Overlapping pair projectors on a graph of eight sites and eight bonds

Each site has d states, and Pᵢⱼ projects two sites on the pair state (i,j) = Σₖ|kk⟩/√d. Enclose the lowest eigenvalue E₀ of
  (a) H = −4P₁₂ − 3P₂₃ − 3P₂₄ − P₃₅ − P₄₆ − 3P₅₇ − 3P₆₇ − 4P₇₈, with d = 3
  (b) H = −4P₁₂ − P₂₃ − P₂₄ − 4P₃₅ − 4P₄₆ − P₅₇ − P₆₇ − 4P₇₈, with d = 5

Bounds, including intermediate ones, are rounded outwards (lower ones down, upper ones up). Percentages come from the rounded numbers as printed.

(a) Giving each term its own lowest eigenvalue, E₀ ≥ −22. Two projectors that share a site obey PP′P = P/d², so their ranges overlap by 1/d. Divide each bond's coupling into weights w for its two ends. Around one site, Σ wP is then at most the top eigenvalue of the Gram matrix with diagonal w and other entries √(ww′)/d. That matrix is diagonal plus rank one, so a number λ, no less than any w, is at least that eigenvalue if Σ w/(dλ − (d − 1)w) ≤ 1. Split −H into the left sides of
  4P₁₂ + (5/2)P₂₃ + (5/2)P₂₄ ≤ 5.2, as 4/7.6 + 2.5/10.6 + 2.5/10.6 ≤ 0.9981
  (1/2)P₂₃ + (1/2)P₃₅ ≤ 2/3, as 0.5/1 + 0.5/1 = 1
  (1/2)P₂₄ + (1/2)P₄₆ ≤ 2/3, as 0.5/1 + 0.5/1 = 1
  (1/2)P₃₅ + (1/2)P₅₇ ≤ 2/3, as 0.5/1 + 0.5/1 = 1
  (1/2)P₄₆ + (1/2)P₆₇ ≤ 2/3, as 0.5/1 + 0.5/1 = 1
  (5/2)P₅₇ + (5/2)P₆₇ + 4P₇₈ ≤ 5.2, as 2.5/10.6 + 2.5/10.6 + 4/7.6 ≤ 0.9981
So E₀ ≥ −196/15 ≥ −13.0667.

For an upper bound, take 3a + b + c with a = (1,2)(3,5)(4,6)(7,8), b = (1,2)(3,5)(4,8)(6,7), c = (1,2)(3,8)(4,6)(5,7). Two such products, drawn together, form loops, and overlap by d^(loops − pairs). Pᵢⱼ multiplies that by 1 if i and j are an odd number of steps apart on a loop, by 1/d if an even number, and by 1/d² if on different loops. So
  ⟨a|H|a⟩ = −(10 + 12/9) = −34/3
  ⟨a|b⟩ = 1/3, ⟨a|H|b⟩ = −(1/3)(13 + 9/9) = −14/3
  ⟨a|c⟩ = 1/3, ⟨a|H|c⟩ = −(1/3)(13 + 9/9) = −14/3
  ⟨b|H|b⟩ = −(8 + 14/9) = −86/9
  ⟨b|c⟩ = 1/9, ⟨b|H|c⟩ = −(1/9)(16 + 6/9) = −50/27
  ⟨c|H|c⟩ = −(8 + 14/9) = −86/9
and ⟨H⟩ = [9·(−34/3) + 6·(−14/3) + 6·(−14/3) − 86/9 + 2·(−50/27) − 86/9]/[9 + 6·(1/3) + 6·(1/3) + 1 + 2·(1/9) + 1] = −4882/411 ≤ −11.8783.

Hence −13.0667 ≤ E₀ ≤ −11.8783, a gap of 13% of the trial energy's depth below the spectrum's mean (at −22/9). Numerically (uncertified) E₀ ≈ −12.6168, so the upper bound has 62% of the slack.

(b) Term by term, E₀ ≥ −20. Split −H into the left sides of
  4P₁₂ + (1/2)P₂₃ + (1/2)P₂₄ ≤ 4.05, as 4/4.25 + 0.5/18.25 + 0.5/18.25 ≤ 0.9960
  (1/2)P₂₃ + 2P₃₅ ≤ 2.03, as 0.5/8.15 + 2/2.15 ≤ 0.9916
  (1/2)P₂₄ + 2P₄₆ ≤ 2.03, as 0.5/8.15 + 2/2.15 ≤ 0.9916
  2P₃₅ + (1/2)P₅₇ ≤ 2.03, as 2/2.15 + 0.5/8.15 ≤ 0.9916
  2P₄₆ + (1/2)P₆₇ ≤ 2.03, as 2/2.15 + 0.5/8.15 ≤ 0.9916
  (1/2)P₅₇ + (1/2)P₆₇ + 4P₇₈ ≤ 4.05, as 0.5/18.25 + 0.5/18.25 + 4/4.25 ≤ 0.9960
So E₀ ≥ −16.22.

For an upper bound, take 4a + b with a = (1,2)(3,5)(4,6)(7,8), b = (1,2)(3,5)(4,8)(6,7). So
  ⟨a|H|a⟩ = −(16 + 4/25) = −404/25
  ⟨a|b⟩ = 1/5, ⟨a|H|b⟩ = −(1/5)(17 + 3/25) = −428/125
  ⟨b|H|b⟩ = −(9 + 11/25) = −236/25
and ⟨H⟩ = [16·(−404/25) + 8·(−428/125) − 236/25]/[16 + 8·(1/5) + 1] ≤ −15.8812.

Hence −16.22 ≤ E₀ ≤ −15.8812, a gap of 2.2% of the trial energy's depth below the spectrum's mean (at −4/5).